Free energy of a mixed-spin Heisenberg cluster on a sawtooth ring of 3 triangles

Quantum spins a, c, e of size 1/2 and b, d, f of size 3/2 have H = ΣJ S·S′ = a·b + a·f + b·c + c·d + d·e + e·f + 3 (a·c + a·e + c·e). With ħ and Boltzmann's constant 1, bound F = −T ln Z at T = 2.

Bounds are rounded outwards (lower ones down, upper ones up), and the gaps between them come from the printed numbers.

There are 2³ × 4³ = 512 states. With X = S(S + 1) = 3/4 and 15/4, the means mₙ of Hⁿ over them are m₁ = 0, m₂ = ΣJ²XX′/3 = (6×(3/4)×(15/4) + 3×9×(3/4)²)/3 = 171/16 and, with four triangles, abc, ace, aef and cde, m₃ = (2/3)ΣΠ(JX) − ΣJ³XX′/6 = (2/3)(3×405/64 + 729/64) − (999/16)/6 = 315/32. Exact integer traces give the next ones as 61461/256, 131445/256, 28336671/4096, 192182445/8192.

Adding angular momenta, a·(b + f) ≥ −2, 3 (a·c + a·e + c·e) ≥ −9/4, c·(b + d) ≥ −2 and e·(d + f) ≥ −2, so H ≥ −33/4. Parallel spins give the ceiling 27/4.

Z/512 is the mean over the spectrum of φ(x) = exp(−(1/2)x), whose derivatives alternate in sign. A Gauss, Radau or Lobatto rule replaces the spectrum by a few weighted nodes with the same first K moments. It fixes none, one or both of those two ends as nodes, and the others are the roots of an orthogonal polynomial. By Hermite's remainder it overestimates Z if it has a node at −33/4, and otherwise underestimates it.
K = 2: Radau gives (19/140) φ(−33/4) + (121/140) φ(57/44) ≈ 8.396 + 0.452, so F ≥ −16.838.
   Radau gives (81/100) φ(−19/12) + (19/100) φ(27/4) ≈ 1.7877 + 0.0065, so F ≤ −13.645.
K = 3: Lobatto gives (363/6140) φ(−33/4) + 0.8004 φ(−23/40) + (823/5860) φ(27/4) ≈ 3.658 + 1.067 + 0.005, so F ≥ −15.585.
   Gauss, from the roots of 304x² − 280x − 3249, gives 0.5697 φ(−2.841) + 0.4303 φ(3.762) ≈ 2.358 + 0.066, so F ≤ −14.247.
K = 4: Radau, from the roots of 13168x² − 30400x − 117063, gives 0.02298 φ(−33/4) + 0.6352 φ(−2.043) + 0.3418 φ(4.352) ≈ 1.422 + 1.764 + 0.039, so F ≥ −14.819.
   Radau, from the roots of 1936x² + 3200x − 12801, gives 0.42042 φ(−3.5274) + 0.49825 φ(1.874) + 0.081333 φ(27/4) ≈ 2.453 + 0.195 + 0.003, so F ≤ −14.426.
K = 5: Lobatto, from the roots of 7714x² + 3075x − 56569, gives 0.0099080 φ(−33/4) + 0.49672 φ(−2.9146) + 0.42531 φ(2.5160) + 0.068062 φ(27/4) ≈ 0.613 + 2.133 + 0.121 + 0.002, so F ≥ −14.585.
   Gauss, from the roots of x³ − 1.602x² − 20.99x + 7.280, gives 0.30529 φ(−4.040) + 0.49376 φ(0.3399) + 0.20095 φ(5.302) ≈ 2.301 + 0.417 + 0.014, so F ≤ −14.486.
K = 6: Radau, from the roots of x³ − 2.8828x² − 18.032x + 18.664, gives 0.003900 φ(−33/4) + 0.3726 φ(−3.589) + 0.4529 φ(0.9399) + 0.1706 φ(5.532) ≈ 0.241 + 2.242 + 0.283 + 0.011, so F ≥ −14.520.
   Radau, from the roots of x³ + 1.161946x² − 16.41930x − 10.99706, gives 0.23572 φ(−4.3533) + 0.455477 φ(−0.656497) + 0.2616 φ(3.848) + 0.04720 φ(27/4) ≈ 2.0783 + 0.6324 + 0.0382 + 0.0016, so F ≤ −14.500.

Twenty traces took 0.09 s. Gaps are relative to −T ln 512 − F, which is 2.03 at the last row's midpoint.
K | F ≥ | F ≤ | gap
6 | −14.520 | −14.500 | 0.99%
7 | −14.5058 | −14.5027 | 0.15%
8 | −14.50366 | −14.50321 | 0.022%
9 | −14.503340 | −14.503280 | 0.0030%
10 | −14.5033035 | −14.5032945 | 0.00044%
11 | −14.50329655 | −14.50329569 | 4.2×10⁻⁵%
For the lower bound at K = 6, the bond-by-bond floor −57/4 gives −14.565, and the floor −5.12 from a certified diagonalization gives −14.508.

The susceptibility has χT = tr M²e^(−H/T)/Z, with M = ΣSᶻ. The same rules bound that trace, on the spectrum weighted by M², and it is divided by the opposite bound on Z. The mean of M² over all states is ΣX/3 = 9/2, that of M²H is (2/9)ΣJXX′ = 39/8, and higher powers of H give 2019/32, 26229/128, 925389/512, 16723899/2048. With K = 12:
T | F ≥ | F ≤ | χT ≥ | χT ≤
8 | −50.542 | −50.541 | 4.002 | 4.003
4 | −26.141 | −26.140 | 3.690 | 3.691
2 | −14.504 | −14.503 | 3.367 | 3.368
1 | −9.232 | −9.231 | 3.130 | 3.132
1/2 | −6.94 | −6.90 | 2.76 | 3.04